Be₂⁷⁺ at a bond length of 1, lowest δu state: a short moment bootstrap, with its complete proof

An electron moves around two fixed nuclei on the z axis: A, of charge 4, at z = −0.5, and B, of charge 4, at z = 0.5. Its distances are a from A and b from B. E is the lowest level with angular momentum 2 about the z axis that is odd in z. In atomic units, without the constant Coulomb energy between A and B,
  H = −∇²/2 + V, with V = −4/a − 4/b.
A large variational calculation gives a computed E, which guides the searches but is not used in the proofs. The task is to bound E from both sides without a basis set, by a proof that can be checked by hand.

Use the prolate spheroidal coordinates λ = a + b and μ = a − b, and let p = λ² − μ², so that λ ≥ 1, −1 ≤ μ ≤ 1 and V = −16λ/p. The lowest state is unique and has no nodes beyond those that its symmetry forces, so it is χ times a function of λ and μ that is even in μ, where χ = (x + iy)²z. As ∇²χ = 0, ∇²(χf) = χΔf, where Δf = ∇²f + 2∇χ·∇f/χ. Then
  |∇λ|² = 4(λ² − 1)/p, |∇μ|² = 4(1 − μ²)/p, ∇λ·∇μ = 0, Δλ = 32λ/p − 8/(λp), Δμ = 8/(μp) − 32μ/p.

Let ψ be the lowest state, ⟨X⟩ the mean of X with weight |ψ|², and g = ∇ ln(ψ/χ). For any function f, ⟨f(H − E)⟩ = 0, which after integrating by parts reads
  ⟨f|g|²/2 + f(V − E) − Δf/4⟩ = 0.
For any vector field Y, integrating by parts gives
  ⟨Y·g + div Y/2⟩ = 0,
where div includes the weight |χ|², so that div(h∇v) = ∇h·∇v + hΔv. Here Y and ∇f must stay bounded near the charges, have no jumps, and grow at most like a power, so that no boundary term is left. The bootstrap keeps a few of these identities, forgets that they come from a wave function, and allows any probability distribution of the configuration and of g that satisfies them. The bound is the lowest energy of any allowed distribution. An identity that this distribution already satisfies can't improve it alone. One that it violates may not either, if other distributions tie with it. To prove a bound, add the identities with multipliers, so that f and Y become sums. Completing the square in g gives
  ⟨f(V − E) − Δf/4 + div Y/2 − |Y|²/(2f)⟩ ≤ 0, provided that f ≥ 0.
So if the function in these brackets is nowhere negative with E₀ in place of E, then (E − E₀)⟨f⟩ ≥ 0, and E ≥ E₀. “Proved” means that this was verified rigorously for all configurations by Bernstein subdivision. Proved bounds are rounded outwards, the window comes from the printed bounds, and its percentage is rounded up. Limits are for ε → 0⁺, and a vanishing probability can still add to a mean that is large there. The distributions are rounded, so they meet even the kept identities only to within about 3% of their terms.

Each round scans a list of 15 simple identities for single additions, taking each f with its matching Y. It also looks for groups, by adding all the identities up to some degree and, if they gain, dropping the least useful in turn. It sets aside additions that gain too little, are numerically doubtful, or would make more than 6 identities in all. Of the rest it keeps the one with the largest estimate of ln(old gap/new gap)/(n + 1), even if another has a better bound. Here n is the number of identities added, and the gap is to the computed E. Any other additions shown are picked afterwards, and only if their bounds are worse and don't nearly tie. The tests on the distributions also come afterwards, and play no part in the choice.

Start with (1) and (2):
  (1) f = 1: ⟨|g|²⟩/2 − 16⟨λ/p⟩ − E = 0.
  (2) Y = ∇λ: ⟨∇λ·g⟩ + 16⟨λ/p⟩ − 4⟨1/(λp)⟩ = 0.
With f = 1 and Y = 1.334∇λ, E ≥ −3.56 is proved.
The allowed distribution with the lowest energy is about this one (computed), which no wave function has:
  probability 1 at λ = 1/ε + 1, μ = 0 (far away, in the midplane), with g = −1.33∇λ
  probability 0.89ε at λ = 1 + ε, μ = 1 (at B), with g = −1.33∇λ

Round 1. Some of the candidate identities, tested on this distribution with E = −3.56:
  (3) Y = μ²∇λ: ⟨μ²∇λ·g⟩ + 16⟨λμ²/p⟩ − 4⟨μ²/(λp)⟩ = 0.
    Here the left side is 0 + 7.12 − 1.78 ≈ 5.34.
  (4) f = λ: ⟨λ|g|²⟩/2 + 2⟨1/(λp)⟩ − 8⟨λ/p⟩ − 16⟨λ²/p⟩ − E⟨λ⟩ = 0.
    Here the left side tends to +∞.
Adding identities to those kept so far would give (computed):
  (3): no gain (meaning under about 1% of what is left to gain)
  (4): E ≥ −2.20
Keep (4). With f = 1 + 0.08λ and Y = 1.48∇λ, E ≥ −2.21 is proved.
The allowed distribution with the lowest energy is about this one (computed), which no wave function has:
  probability 1 at λ = 4.26, μ = 1 (on the axis, 1.6 from B), with g = −1.1∇λ
  probability 0.085ε at λ = 1 + ε, μ = 1 (at B), with g = −1.37∇λ

Round 2. Some of the candidate identities, tested on this distribution with E = −2.21:
  (5) Y = μ∇μ: ⟨μ∇μ·g⟩ + 6⟨1/p⟩ − 18⟨μ²/p⟩ = 0.
    Here the left side is 0 + 0.60 − 1.81 ≈ −1.21.
  (6) Y = λμ∇μ: ⟨λμ∇μ·g⟩ + 6⟨λ/p⟩ − 18⟨λμ²/p⟩ = 0.
    Here the left side is 0 + 1.75 − 5.24 ≈ −3.49.
Adding identities to those kept so far would give (computed):
  (5): E ≥ −2.082
  (6): E ≥ −2.109
Keep (5). The optimum is near f = 1 + 0.0586λ and Y = 1.33∇λ − 0.146μ∇μ.
The search goes on, and adds identities in one more round. A short proof is then sought for each round in turn, from the last back, and this is the latest round that gives one. The best bound proved along the way, by Bernstein subdivision, is E ≥ −2.064, with f = 1 + 3.3λ and Y = (4.5 + 3λ)∇λ − 1.7μ∇μ.

No short proof is found for E₀ = −2.09, so settle for E₀ = −2.1. Try larger and larger scales for the multipliers, rounding them to whole numbers one at a time and optimizing the rest again. The shortest proof found has f = 50 + 3λ and Y = 67∇λ − 7μ∇μ. Then
  Δf = 24(4λ − 1/λ)/p
  div Y = −4(134/λ + 21 − 536λ − 63μ²)/p
  |Y|² = 17956(λ² − 1)/p + 196μ²(1 − μ²)/p
  U = f(V − E₀) − Δf/4 + div Y/2 = (−262/λ − 2(21 − 124λ + 24λ² − 63μ²) + 2.1p(50 + 3λ))/p
No term of f is negative, so it remains to show that 2fU ≥ |Y|². Multiply by D = 5λ(λ² − μ²), which is positive:
  2DU = −2620 − 420λ + 2480λ² + 570λ³ + 210λμ² + 63λ⁴ − 63λ²μ²
  D|Y|² = −89780λ + 89780λ³ + 980λμ² − 980λμ⁴
  N = D(2fU − |Y|²) = −131000 + 60920λ + 122740λ² − 53840λ³ + 9520λμ² + 4860λ⁴ − 2520λ²μ² + 189λ⁵ − 189λ³μ² + 980λμ⁴
N/(Df²) is lowest near λ = 4.5, μ = 1, so try simple squares, including some that are small there, along with factors that can't be negative in any configuration, and choose among them by linear programming:
  N = 4(400 + 11λ)(9 − 2λ)²(λ² − 1) + 300λμ²(4 − λ)² + 56(9 − 2λ)²(λ − 1) + 12λμ²(15 − λ²)² + 3λ²(1 − μ²)(40 + 43λ + 4λ³) + 3136 + 332λ + 76λ² + 19λ³ + 2020λμ² + 44λ⁴ + λ⁵ + 980λμ⁴
In the final forms, every term is a product of squares and of factors that are nonnegative in the allowed ranges, so N ≥ 0 everywhere, and E ≥ −2.1.

For an upper bound, try ψ = χP exp(−S), with S = αλ and P a polynomial. With the parameters optimized (computed), a constant polynomial gives −1.992. Add up to three more terms, one at a time, for as long as each closes at least 5% of the gap to the computed E and leaves the working short.
For the first of them, seven candidates are tried. The best, and a few of those that do clearly worse, would give:
  λμ²: −1.99179
  μ⁴: −1.99179
  μ²: −1.99184
  λ: −1.99154
Keep μ².
The other six are tried for the next term, and are listed in the same way:
  λ²μ²: −1.99185
  λ³: −1.99197
  λ: −1.99184
  λμ²: −1.99184
  λ²: −1.99203
Keep λ².
The other five are tried for the next term, and are listed in the same way:
  λ³: −1.99207
  λ²μ²: −1.99204
  μ⁴: −1.99203
  λ: −1.99206
Keep λ³.

Take S = 10λ/9 and P = 2260 + 154μ² + 41λ² − λ³. By the variational principle E ≤ ⟨WP² + |∇P|²/2⟩/⟨P²⟩, where ⟨X⟩ is now the mean of X with weight |χ|² exp(−2S). Here
  W = V + ΔS/2 − |∇S|²/2 = −8(45/λ − 25 − 18λ + 25λ²)/(81p)
  P² = 5107600 + 185320λ² + 696080μ² − 4520λ³ + 1681λ⁴ + 12628λ²μ² + 23716μ⁴ − 82λ⁵ − 308λ³μ² + λ⁶
  |∇P|²/2 = 2(94864(μ² − μ⁴) − 6724λ² + 492λ³ + 6715λ⁴ − 492λ⁵ + 9λ⁶)/p
The volume element times |χ|² is proportional to λ²μ²(1 − μ²)²(λ² − 1)²(λ² − μ²), with μ from 0 to 1 and λ from 1 to ∞. Every integrand is then a polynomial times exp(−kλ), and the integrals Aₙ of λⁿ exp(−kλ) obey Aₙ = A₀ + nAₙ₋₁/k.
With the exact means, ⟨P²⟩ ≈ 9276100 and ⟨WP² + |∇P|²/2⟩ ≈ −18479000, which proves E ≤ −1.992.

Together, −2.1 ≤ E ≤ −1.992, a window of 0.108. The continuum for this symmetry starts at 0, so the state is bound, and the window is at most 5.5% of its binding energy.